The order of the levels of a harmonic trap with a Gaussian dimple

In the continuum in three dimensions, H = −½∇² + V(r) (ħ = 1, unit mass), with V(r) = r²/2 − 20e^(−0.5r²). A level's label starts with its number of radial nodes plus one. In what order do the lowest levels come, and how short a proof does each step have?

Bounds are rounded outwards (lower ones down, upper ones up), and each staircase's heights away from the curve that it bounds, sometimes with an extra margin. Gaps between levels come from the printed numbers.

At a fixed energy ε, the reduced radial function obeys w″ = Qw, with Q = ℓ(ℓ + 1)/r² + 2(V − ε). By Sturm's theorem its zeros count the sector's levels below ε, and raising Q can only remove zeros. So a staircase above Q can prove that one level is below ε, and a staircase below Q that the next is above. The table lists consecutive levels from a validated integration, with the running number of states, not counting spin. It then gives the uncertified kinetic energy, the gap to the next level, between the middles of their intervals and relative to the lower one's kinetic energy, a separating ε, and the fewest steps found for the two staircases, with at most 60 each and round radii.

level | E between | states | ⟨T⟩ | gap | ε | steps
1s | −13.580 and −13.579 | 1 | 2.98 | 133% | −12 | 5 + 2
1p | −9.621 and −9.620 | 4 | 4.63 | 72% | −8 | 9 + 5
2s | −6.300 and −6.299 | 5 | 5.62 | 6.4% | – | none found
1d | −5.938 and −5.937 | 10 | 5.98 | 47% | −5 | 12 + 6
2p | −3.156 and −3.155 | 13 | 6.41 | 9.4% | −2.7 | 36 + 55
1f | −2.554 and −2.553 | 20 | 6.99 | 27% | −1.6 | 10 + 11
3s | −0.679 and −0.678 | 21 | 6.52 | 5.4% | – | none found
2d | −0.330 and −0.329 | 26 | 6.83 | 12% | 0.1 | 33 + 12
1g | 0.503 and 0.504 | 35 | 7.61 | – | – | –

Three of these pairs of staircases are written out below. On a step of height ±k², let a be k times its length. Then y = w′/w becomes k(y + k tanh a)/(k + y tanh a) for +k², and k(y − k tan a)/(k + y tan a) for −k². w starts at zero, and the last step adds a zero if it's entered with y < −k. A wall is an infinitely high step, which starts w at zero or ends the count. Each row gives the radius where a step ends, its height (proved in interval arithmetic), a, the new y and the zeros so far. The proof itself uses unrounded a and y.

For 1p < −8, Q = 2/r² + 16 + r² − 40e^(−0.5r²), and a staircase above Q must give at least one zero:
r | height | a | y | zeros
0.155 | wall | – | ∞ | 0
0.285 | 59.8 | 1.005 | 10.12 | 0
0.42 | 2.3 | 0.2047 | 4.442 | 0
0.81 | −9.1 | 1.176 | −0.6185 | 0
0.95 | −6.3 | 0.3514 | −1.691 | 0
1.1 | −2.9 | 0.2554 | −2.884 | 0
1.3 | 1.7 | 0.2608 | −5.855 | 0
2 | 15.1 | 2.720 | 4.056 | 1
∞ | wall | – | – | 1

For 2s > −8, Q = 16 + r² − 40e^(−0.5r²), and a staircase below Q must give at most one zero:
r | height | a | y | zeros
0.78 | −24.1 | 3.829 | 5.978 | 1
1 | −13 | 0.7932 | 0.8626 | 1
1.2 | −7.3 | 0.5404 | −0.6364 | 1
1.45 | −2.1 | 0.3623 | −1.422 | 1
∞ | 4.1 | – | k ≈ 2.025 | 1

For 1d < −5, Q = 6/r² + 10 + r² − 40e^(−0.5r²), and a staircase above Q must give at least one zero:
r | height | a | y | zeros
0.235 | wall | – | ∞ | 0
0.37 | 79.8 | 1.206 | 10.69 | 0
0.47 | 16.62 | 0.4077 | 6.092 | 0
0.57 | 1.57 | 0.1253 | 3.891 | 0
0.67 | −5.21 | 0.2283 | 2.407 | 0
0.93 | −8.14 | 0.7418 | −0.1169 | 0
1.05 | −6.5 | 0.3059 | −0.9358 | 0
1.2 | −3.86 | 0.2947 | −1.791 | 0
1.35 | −0.96 | 0.1470 | −2.654 | 0
1.6 | 3.79 | 0.4867 | −4.620 | 0
2.4 | 14.56 | 3.053 | 3.999 | 1
∞ | wall | – | – | 1

For 2p > −5, Q = 2/r² + 10 + r² − 40e^(−0.5r²), and a staircase below Q must give at most one zero:
r | height | a | y | zeros
0.255 | 2.1 | 0.3695 | 4.098 | 0
1 | −17.6 | 3.125 | 4.233 | 1
1.2 | −11.3 | 0.6723 | 0.7776 | 1
1.4 | −6.7 | 0.5177 | −0.5947 | 1
1.65 | −2.1 | 0.3623 | −1.355 | 1
∞ | 3.2 | – | k ≈ 1.789 | 1

For 1f < −1.6, Q = 12/r² + 3.2 + r² − 40e^(−0.5r²), and a staircase above Q must give at least one zero:
r | height | a | y | zeros
0.39 | wall | – | ∞ | 0
0.57 | 45.18 | 1.210 | 8.034 | 0
0.7 | 6.46 | 0.3304 | 4.405 | 0
0.83 | −3.12 | 0.2296 | 2.522 | 0
1.15 | −7.03 | 0.8485 | −0.2342 | 0
1.3 | −5.19 | 0.3417 | −1.084 | 0
1.5 | −2.2 | 0.2966 | −1.980 | 0
1.75 | 1.54 | 0.3102 | −3.088 | 0
2.35 | 8.37 | 1.736 | 122.6 | 1
∞ | wall | – | – | 1

For 3s > −1.6, Q = 3.2 + r² − 40e^(−0.5r²), and a staircase below Q must give at most two zeros:
r | height | a | y | zeros
0.65 | −36.9 | 3.948 | 5.819 | 1
0.82 | −28.8 | 0.9123 | −0.4652 | 1
1.2 | −24.8 | 1.892 | 11.31 | 2
1.35 | −14.9 | 0.5790 | 3.014 | 2
1.5 | −11.1 | 0.4997 | 0.7999 | 2
1.6 | −7.6 | 0.2757 | 0.01848 | 2
1.75 | −5.4 | 0.3486 | −0.8236 | 2
1.9 | −2.4 | 0.2324 | −1.362 | 2
2.05 | 0.2 | 0.06708 | −1.673 | 2
2.4 | 2.5 | 0.5534 | −1.875 | 2
∞ | 6.7 | – | k ≈ 2.588 | 2